Testing second-order perturbation theory for a quadratic-plus-quartic potential in four dimensions

(a) A particle in four dimensions has H = −∇² + V with V = r⁴/5 + 2r² (ħ²/2m = 1). E₀ is its lowest energy with angular momentum ℓ = 1. Let C be the energy through second order in P = r⁴/5 + r². First order is too high and the second-order term is negative, which suggests E₀ ≥ C. Prove or refute this.
(b) As in (a), with V = r⁴/5 + 5r².

Bounds are rounded outwards (lower ones down, upper ones up). Gaps and percentages come from the rounded numbers as printed.

(a) Writing ψ = rYf(r), with Y a spherical harmonic, makes f a radial function in 6 dimensions, with ∇²f = f″ + 5f′/r and weight r⁵.

Without P the state is φ = e^(−r²/2), at energy 6. Averaging over the normalized φ², ⟨rⁿ⁺²⟩/⟨rⁿ⟩ = (n + 6)/2, so ⟨r²⟩ = 3, ⟨r⁴⟩ = 12, ⟨r⁶⟩ = 60 and ⟨r⁸⟩ = 360. Then the first order is ⟨r⁴/5 + r²⟩ = 12/5 + 3 = 27/5. The correction gφ solves −∇²g + 2rg′ = −r⁴/5 − r² + 27/5, and matching powers gives g = −r⁴/40 − 9r²/20. The second order is
  ⟨g(P − 27/5)⟩ = ⟨−r⁸/200 − 23r⁶/200 − 63r⁴/200 + 243r²/100⟩ = −9/5 − 69/10 − 189/50 + 729/100 = −519/100
so C = 6 + 27/5 − 519/100 = 621/100 = 6.21.

For real W(r), integrating ‖f′ + Wf‖² by parts gives H = A†A + U, with A = d/dr + W and U = V + div W − W², where div W = W′ + 5W/r (it is enough to treat f that vanish near r = 0). As A†A ≥ 0, E₀ ≥ inf U, and a number lies under U if the difference can be written with no negative term. With W = ar, U = r⁴/5 + (2 − a²)r² + 6a, and inf U is largest near a = 1.65. For W = 5r/3,
  div W = 10 and W² = 25r²/9
  U = r⁴/5 − 7r²/9 + 10
  U − 83/9 = r⁴/5 − 7r²/9 + 7/9 = (7/36)(r² − 2)² + r⁴/180 ≥ 0
so E₀ ≥ 83/9 > 9.222. That exceeds C, so the claim is true here.

Upper bound. The mean energy of any trial state is at least E₀. The state f = e^(−ar²/2) has ⟨rⁿ⁺²⟩/⟨rⁿ⟩ = (n + 6)/(2a), and kinetic energy 3a. So ⟨H⟩ = 3a + 12/(5a²) + 6/a, which has a minimum near a = 1.71, and a = 7/4 gives E₀ ≤ 21/4 + 192/245 + 24/7 = 9273/980 < 9.463.

A more flexible state does better. Take f = (1 + r²/4)φ with φ = e^(−r²), so that f′/φ = −r³/2 − 3r/2. Averaging over the normalized φ², ⟨rⁿ⁺²⟩/⟨rⁿ⟩ = (n + 6)/4, so ⟨r²⟩ = 3/2, ⟨r⁴⟩ = 3, ⟨r⁶⟩ = 15/2 and ⟨r⁸⟩ = 45/2. Then
  norm = ⟨r⁴/16 + r²/2 + 1⟩ = 3/16 + 3/4 + 1 = 31/16
  kinetic = ⟨r⁶/4 + 3r⁴/2 + 9r²/4⟩ = 15/8 + 9/2 + 27/8 = 39/4
  potential = ⟨r⁸/80 + 9r⁶/40 + 6r⁴/5 + 2r²⟩ = 9/32 + 27/16 + 18/5 + 3 = 1371/160
and E₀ ≤ (39/4 + 1371/160)/(31/16) = 2931/310 < 9.455.

So 9.222 ≤ E₀ ≤ 9.455, a gap of 2.5% of the height above the bottom of the well. Numerically (uncertified) E₀ ≈ 9.4523. On the same scale the lower bound misses it by 2.4%, and the upper bounds 9.463 and 9.455 by 0.11% and 0.029%. C = 6.21 lies below the numerical E₀ by 34% of that scale.

(b) Without P the state is φ = e^(−r²), at energy 12. Averaging over the normalized φ², ⟨rⁿ⁺²⟩/⟨rⁿ⟩ = (n + 6)/4, so ⟨r²⟩ = 3/2, ⟨r⁴⟩ = 3, ⟨r⁶⟩ = 15/2 and ⟨r⁸⟩ = 45/2. Then the first order is ⟨r⁴/5 + r²⟩ = 3/5 + 3/2 = 21/10. The correction gφ solves −∇²g + 4rg′ = −r⁴/5 − r² + 21/10, and matching powers gives g = −r⁴/80 − 7r²/40. The second order is
  ⟨g(P − 21/10)⟩ = ⟨−r⁸/400 − 19r⁶/400 − 119r⁴/800 + 147r²/400⟩ = −9/160 − 57/160 − 357/800 + 441/800 = −123/400
so C = 12 + 21/10 − 123/400 = 5517/400 = 13.7925.

With W = kr² + br + a, U = (1/5 − k²)r⁴ − 2bkr³ + (−2ak − b² + 5)r² + (7k − 2ab)r + 6b − a² + 5a/r, and inf U is largest near a = 0.0501, b = 2.17 and k = 0.130. For W = r²/8 + 13r/6 + 1/15,
  div W = 7r/8 + 13 + 1/(3r) and W² = r⁴/64 + 13r³/24 + 212r²/45 + 13r/45 + 1/225
  U = 59r⁴/320 − 13r³/24 + 13r²/45 + 211r/360 + 2924/225 + 1/(3r)
  r(U − 691/50) = 59r⁵/320 − 13r⁴/24 + 13r³/45 + 211r²/360 − 371r/450 + 1/3 = (r − 4/3)²[(r − 1)²(59r/320 + 3/16) + 21r²/160 + 13r/1600] + 37r³/3600 + r²/1200 ≥ 0
so E₀ ≥ 691/50 = 13.82. That exceeds C, so the claim is true here.

Upper bound. The state f = e^(−ar²/2) has ⟨rⁿ⁺²⟩/⟨rⁿ⟩ = (n + 6)/(2a), and kinetic energy 3a. So ⟨H⟩ = 3a + 12/(5a²) + 15/a, which has a minimum near a = 2.38, and a = 12/5 gives E₀ ≤ 36/5 + 5/12 + 25/4 = 208/15 < 13.8667.

A more flexible state does better. Take f = (1 + r²/5)φ with φ = e^(−4r²/3), so that f′/φ = −8r³/15 − 34r/15. Averaging over the normalized φ², ⟨rⁿ⁺²⟩/⟨rⁿ⟩ = 3(n + 6)/16, so ⟨r²⟩ = 9/8, ⟨r⁴⟩ = 27/16, ⟨r⁶⟩ = 405/128 and ⟨r⁸⟩ = 3645/512. Then
  norm = ⟨r⁴/25 + 2r²/5 + 1⟩ = 27/400 + 9/20 + 1 = 607/400
  kinetic = ⟨64r⁶/225 + 544r⁴/225 + 1156r²/225⟩ = 9/10 + 102/25 + 289/50 = 269/25
  potential = ⟨r⁸/125 + 7r⁶/25 + 11r⁴/5 + 5r²⟩ = 729/12800 + 567/640 + 297/80 + 45/8 = 131589/12800
and E₀ ≤ (269/25 + 131589/12800)/(607/400) < 13.8652.

So 13.8200 ≤ E₀ ≤ 13.8652, a gap of 0.33% of the height above the bottom of the well. Numerically (uncertified) E₀ ≈ 13.86472. On the same scale the lower bound misses it by 0.32%, and the upper bounds 13.8667 and 13.8652 by 0.014% and 0.0035%. C = 13.7925 lies below the numerical E₀ by 0.52% of that scale.